The magnetization curve of the spin-(1, ½) XX chain with single-ion anisotropy

Each cell n ∈ ℤ has spins aₙ and bₙ of lengths 1 and ½ (ħ = 1), and

H = H₀ − h Sᶻ_total, with H₀ = Σₙ [aˣₙbˣₙ + aʸₙbʸₙ + bˣₙaˣₙ₊₁ + bʸₙaʸₙ₊₁ + (aᶻₙ)²].

Bound M, the ground state's Sᶻ per cell, for h ≥ 0.

Bounds on energies, M and h are rounded outwards (lower ones down, upper ones up). Widths come from the printed bounds.

Let e(h) be the ground-state energy per cell. At h = 1.2, the translates of

K = 0.35 (aˣ₁bˣ₁ + aʸ₁bʸ₁) + 0.55 (aˣ₂bˣ₂ + aʸ₂bʸ₂) + 0.1 (aˣ₃bˣ₃ + aʸ₃bʸ₃) + 0.5 (bˣ₁aˣ₂ + bʸ₁aʸ₂) + 0.5 (bˣ₂aˣ₃ + bʸ₂aʸ₃) + 0.15 (aᶻ₁)² + 0.55 (aᶻ₂)² + 0.3 (aᶻ₃)² − 0.2 aᶻ₁ − 0.65 aᶻ₂ − 0.35 aᶻ₃ − 0.5 bᶻ₁ − 0.65 bᶻ₂ − 0.05 bᶻ₃

add up to H. The lowest sectors of K begin at −1.166 for total Sᶻ = ½ (48 states), −1.245 for 3/2 (35), −1.246 for 5/2 (18) and −1.127 for 7/2 (6). So e(1.2) ≥ −1.246.

Below, L ≤ e comes in the same way from clusters of up to nine spins, with optimized weights. These are separate certificates, which are not printed, and L(1.2) = −1.234 improves on the bound from K. A matrix-product state with ⟨H₀⟩ ≤ ε and magnetization m (both rounded safely) gives e ≤ U = ε − hm, rounded up. Reversing all spins shows that M ≥ 0 for h > 0. A ground state at h is a trial state at h′, so (h′ − h)M ≤ U(h) − L(h′), and the best h′ on each side gives the last column. A cluster certificate proves M = 1.5 for h > 2.001.

h | ε | m | U | L | proved M
0 | −0.7994 | 0 | −0.7994 | −0.814 | within ±0.14
0.2 | −0.7868 | 0.1261 | −0.812 | −0.826 | 0 to 0.27
0.4 | −0.748 | 0.2552 | −0.85 | −0.865 | 0.12 to 0.40
0.6 | −0.6761 | 0.398 | −0.9149 | −0.93 | 0.24 to 0.51
0.8 | −0.61 | 0.5 | −1.01 | −1.0178 | 0.40 to 0.54
1 | −0.61 | 0.5 | −1.11 | −1.117 | 0.46 to 0.62
1.2 | −0.4424 | 0.6495 | −1.2218 | −1.234 | 0.52 to 0.79
1.4 | −0.2485 | 0.7987 | −1.3666 | −1.378 | 0.66 to 0.92
1.6 | −0.0203 | 0.9507 | −1.5414 | −1.5502 | 0.81 to 1.08
1.8 | 0.2809 | 1.1275 | −1.7486 | −1.7562 | 0.99 to 1.26
2 | 1.00001 | 1.5 | −1.99999 | −2.00001 | 1.21 to 1.5
2.2 | 1 | 1.5 | −2.3 | −2.3 | 1.5

The trial states stay at m ≈ 1/2 (1/3 of saturation) from h = 0.8 to 1, but with U − L up to 0.0078 there, M is held only loosely. The trial state at h = 0.8 has, averaged over n, ⟨aᶻₙ⟩ = 0.257, ⟨bᶻₙ⟩ = 0.243, ⟨aˣₙbˣₙ + aʸₙbʸₙ⟩ = −0.450, ⟨bˣₙaˣₙ₊₁ + bʸₙaʸₙ₊₁⟩ = −0.450 and ⟨(aᶻₙ)²⟩ = 0.290.

At h = 1, the rows 0.8 and 1.2 give (−1.0178 + 1.11)/0.2 ≤ M ≤ (−1.11 + 1.234)/0.2. That interval depends on the cluster (a run of sites in the order a₁, b₁, a₂, …) as follows. The row a₁…b₃ beats the −1.246 of K on the same cluster, because K has simple weights in place of the optimal ones.

best of up to three clusters of each length, by the sum of both L | L(0.8) | L(1.2) | M(1) | width, as a part of saturation | time
a₁b₁a₂ | −1.14 | −1.292 | 0 to 0.91 | 61% | 0.04 s
a₁…b₂ | −1.081 | −1.281 | 0.14 to 0.86 | 48% | 0.06 s
a₁…a₃ | −1.045 | −1.256 | 0.32 to 0.73 | 27% | 0.08 s
a₁…b₃ | −1.036 | −1.245 | 0.37 to 0.68 | 21% | 0.2 s
a₁…a₄ | −1.026 | −1.243 | 0.42 to 0.67 | 17% | 0.5 s
a₁…b₄ | −1.023 | −1.236 | 0.43 to 0.63 | 13% | 2 s
first table (up to 9 spins) | −1.0178 | −1.234 | 0.46 to 0.62 | 11% | 2 s

The rounded table can't prove an exactly flat plateau, but it limits how wide one can be. A state of magnetization M has ⟨H₀⟩ ≥ L + hM for every row of the first table. To be a ground state it must lie at or below every trial energy, which is possible only between the fields listed here for chosen values of M.

M | ⟨H₀⟩ ≥ | lowest h | highest h
0 | −0.814 | 0 | (−0.7868 + 0.814)/0.1261 ≤ 0.22
1/2 | −0.617 | (−0.617 + 0.6761)/(0.5 − 0.398) ≥ 0.57 | (−0.4424 + 0.617)/(0.6495 − 0.5) ≤ 1.17
1 | 0.0498 | (0.0498 + 0.2485)/(1 − 0.7987) ≥ 1.48 | (0.2809 − 0.0498)/(1.1275 − 1) ≤ 1.82